Thermal correlation of the spin-½ XY antiferromagnet on the diamond lattice at T = 5

The infinite diamond lattice has sites A and B in each cell (x,y,z). The bonds are A–B, A–B(−1,0,0), A–B(0,−1,0), A–B(0,0,−1) and their translates, where a bare letter means cell 0. Each site has Pauli matrices X, Y, Z, and H is the sum of XᵢXⱼ + YᵢYⱼ over bonds. Bound ⟨X₁X₂⟩, where spin 1 is on A and spin 2 is on B, in any equilibrium state at temperature T = 5 that has all of H's symmetries.

Bounds are rounded outwards (lower ones down, upper ones up), unless marked "about". Gaps come from the printed numbers.

In equilibrium no local operator a can lower the free energy, which gives the energy–entropy balance ⟨a†[H,a]⟩/T ≥ ⟨a†a⟩ ln(⟨a†a⟩/⟨aa†⟩). The right side is convex, and so at least its tangent (1 + t)⟨a†a⟩ − c⟨aa†⟩ whenever c ≥ eᵗ.

Number the nearby sites 3 = B(−1,0,0), 4 = B(0,−1,0), 5 = B(0,0,−1), 6 = A(1,0,0), 7 = A(0,1,0), 8 = A(0,0,1). Then [H, X₁] = −2iZ₁Y₂ − 2iZ₁Y₃ − 2iZ₁Y₄ − 2iZ₁Y₅ and [H, Z₁] = −2iY₁X₂ + 2iX₁Y₂ − 2iY₁X₃ + 2iX₁Y₃ − 2iY₁X₄ + 2iX₁Y₄ − 2iY₁X₅ + 2iX₁Y₅, and so on. Symmetry, with complex conjugation, reduces the averages needed below to m₁ = ⟨X₁X₂⟩, m₂ = ⟨Z₁Z₂⟩ and m₃ = ⟨X₂X₃⟩. Each inequality is scaled to whole numbers.

For a lower bound:
a = X₁X₂ + Y₁Y₂ − Z₁Z₂ has ⟨a†a⟩ = 3 + 4m₁ − 2m₂, ⟨aa†⟩ = 3 + 4m₁ − 2m₂ and ⟨a†[H,a]⟩ = −48m₁ − 48m₃, and with t = 0, c = 1 gives −m₁ − m₃ ≥ 0.
a = X₂ − X₁ − iY₁Z₂ + iZ₁Y₂ has ⟨a†a⟩ = 4 − 8m₁ − 4m₂, ⟨aa†⟩ = 4 + 4m₂ and ⟨a†[H,a]⟩ = 8 − 64m₁ − 8m₂ + 48m₃, and with t = 3/2, c = 9/2 gives 4 + 3m₁ + 11m₂ + 4m₃ ≥ 0.
a = Z₂ − iX₁Y₂ + iY₁X₂ − Z₁ has ⟨a†a⟩ = 4 − 8m₁ − 4m₂, ⟨aa†⟩ = 4 + 8m₁ − 4m₂ and ⟨a†[H,a]⟩ = 16 − 80m₁ − 16m₂ + 48m₃, and with t = 2, c = 15/2 gives 53 + 170m₁ − 53m₂ + 24m₃ ≥ 0.
Added with weights 124, 14, 3, these make 215 + 428m₁ − 5m₂ + 4m₃ ≥ 0. As no m exceeds 1 in size, m₁ ≥ −56/107, about −0.523.

For an upper bound:
a = X₁X₂ + Y₁Y₂ + Z₁Z₂ has ⟨a†a⟩ = 3 − 4m₁ − 2m₂, ⟨aa†⟩ = 3 − 4m₁ − 2m₂ and ⟨a†[H,a]⟩ = −48m₁ + 48m₃, and with t = 0, c = 1 gives −m₁ + m₃ ≥ 0.
a = X₂ − X₁ + iY₁Z₂ − iZ₁Y₂ has ⟨a†a⟩ = 4 + 4m₂, ⟨aa†⟩ = 4 − 8m₁ − 4m₂ and ⟨a†[H,a]⟩ = −8 − 48m₁ − 8m₂, and with t = −1/8, c = 23/26 gives −203 − 2168m₁ − 1123m₂ ≥ 0.
a = Z₂ + iX₁Y₂ − iY₁X₂ − Z₁ has ⟨a†a⟩ = 4 + 8m₁ − 4m₂, ⟨aa†⟩ = 4 − 8m₁ − 4m₂ and ⟨a†[H,a]⟩ = −16 − 80m₁ + 16m₂ − 48m₃, and with t = −1/4, c = 11/14 gives −107 − 990m₁ + 107m₂ − 336m₃ ≥ 0.
Added with weights 3011, 1, 9, these make −1166 − 14089m₁ − 160m₂ − 13m₃ ≥ 0. As no m exceeds 1 in size, m₁ ≤ −993/14089, about −0.070.

Imposing this for every a on k connected sites, at 12 equally spaced t up to ±1.375, with stationarity and positive density matrices on k + 1 sites, is a semidefinite program. Gaps are relative to the size of a 14-site cluster's uncertified −0.18.
k | shapes of k sites | unknown averages | m₁ ≥ | m₁ ≤ | gap | time
1 | 1 | 2 | −1.000 | 0.003 | 557% | 0.1 s
2 | 1 | 4 | −0.526 | −0.082 | 247% | 0.1 s
3 | 1 | 31 | −0.410 | −0.102 | 171% | 0.7 s
The short lower bound above beats the row k = 2, whose grid lacks its t = 0, 3/2 and 2.

At k = 3, the range is [−0.641, 0.641] without the balance inequalities, [−0.640, −0.102] with only the negative t, [−0.411, −0.088] with only the positive t, and [−0.464, −0.099] with four t up to ±1.125. Leaving out stationarity changes neither end by as much as 0.001. At other temperatures, with the t spaced to suit, it is [−0.060, −0.042] at T = 20, [−0.150, −0.071] at T = 10, [−0.639, −0.129] at T = 5/2 and [−0.640, −0.148] at T = 5/4.